Stark shift of selenetane at 5 kV/cm

Treat selenetane (SMILES C1C[Se]C1), in one puckered conformation, as a rigid rotor with principal axes a, b and c, ignoring nuclear spin and any torsion or inversion (whose tunnelling can average away a component of a real dipole). Its calculated dipole (B3LYP/def2-SVPD) is 1.84 D along the a axis and 0.15 D along the c axis. With no angular momentum about the field, a state is a function of the field's direction n = (x, y, z) in the frame (a, b, c). In GHz, with its rounded rotational constants, a coupling of 0.5034 per D·kV/cm and L = −i n×∇ on the unit sphere,

H = 9.64 L_x² + 4.13 L_y² + 3.1 L_z² − 4.63x − 0.38z.

Bound its lowest eigenvalue E, and how well 5 kV/cm orients the dipole. All claims are about this model, not about experiment.

Bounds, including derived ones and any figure marked "at least", are rounded outwards (lower ones down, upper ones up), and the field term's minimum is rounded down. Gaps and percentages come from the printed bounds.

The field term alone gives E ≥ −4.64557. To use the kinetic energy, take Barta's bound E ≥ min Hψ/ψ with ψ = exp(k·n). The linear part of this local energy is (7.23k_x − 4.63)x + (13.77k_z − 0.38)z, when k_y = 0, and the rest is −9.64(n×k)_x² − 4.13(n×k)_y² − 3.1(n×k)_z². Cancelling the linear part, with k ≈ (0.64, 0, 0.0276), proves E ≥ −1.697. The better choice k = (0.5, 0, 0.024) has

Hψ/ψ ≈ −1.015x − 0.0495z − 0.0024x² + 0.0991xz − 0.7806y² − 1.0325z².

Add 1.036(x² + y² + z² − 1), which is zero, and complete the squares:

1.034(x + 0.04795z − 0.491)² + 0.2554y² + 0.001124(z − 0.3795)² − 1.2853.

Done in exact fractions, this gives E ≥ −1.286.

From above, k = (0.59, 0, 0.03) has |⟨n⟩| = coth 2|k| − 1/(2|k|) = 0.361465, with |k| = 0.590762, and energy (0.361465/0.590762)(3.615·0.59² + 6.885·0.03² − 4.63·0.59 − 0.38·0.03). Hence E ≤ −0.9046.

For a convergent ladder, keep the spherical harmonics up to J, and within the rest replace the field term by its minimum, about −4.64557. That lowers H and leaves only shell J + 1 coupled; higher shells lie above 3.1(J + 2)(J + 3) − 4.64557. At J = 0 the coupled levels solve E = −4.63²/[3(2.584 − E)] − 0.38²/[3(9.124 − E)], the rest of shell 1 lies at 8.094, and the bound is the least of all these.

J | lower | Ritz (upper) | gap/|E| | time
0 | −1.7 | 0 | 187% | 5 ms
1 | −0.917 | −0.883 | 3.7% | 6 ms
2 | −0.90974 | −0.90957 | 0.019% | 5 ms
3 | −0.90972113 | −0.90972085 | 3.1×10⁻⁵% | 7 ms
4 | −0.90972112 | −0.90972111 | 1.1×10⁻⁶% | 7 ms

So the exponentials miss E by 41% from below and 0.56% from above, and the ladder passes them at J = 1 and J = 2. Second-order perturbation theory, −(4.63²/7.23 + 0.38²/13.77)/3 = −0.9918, is too low by at least 0.082. Harmonic libration about the field, with quanta 5.405 and 6.195, gives half their sum less 4.64557, or 1.1544, too high by at least 2.0. Taken alone, the dipole along a gives [−0.90664, −0.90663] and the dipole along c gives [−0.0034949, −0.0034948]; their sum is too low by at least 0.00040.

E is concave in the field, and its slope against the relative field is −√(4.63² + 0.38²)⟨cos⟩, for the angle between dipole and field. At 4.95 and 5.05 kV/cm it is at least −0.89296 and −0.92661, against at most −0.90972 midway. So (−0.89296 + 0.90972)/0.01 ≤ √(4.63² + 0.38²)⟨cos⟩ ≤ (−0.90972 + 0.92661)/0.01, and for selenetane ⟨cos⟩ lies in [0.3607, 0.3636]. The last Ritz state has ⟨n⟩ = (0.362, 0, 0.016), uncertified, for a dipole along (0.997, 0, 0.082). The next eigenvalue of this H, 7.23 above E without a field, lies in [7.734690, 7.734691] by the last row's matrices, which is 8.64441 to 8.64442 above it.

Gaps and ratios use the printed bounds unless stated. Intermediate decimals and uncertified values are each rounded from full precision, but the libration estimate uses the printed ones. The comparisons with E use the table's best bounds, which are tighter than the worked exponentials'.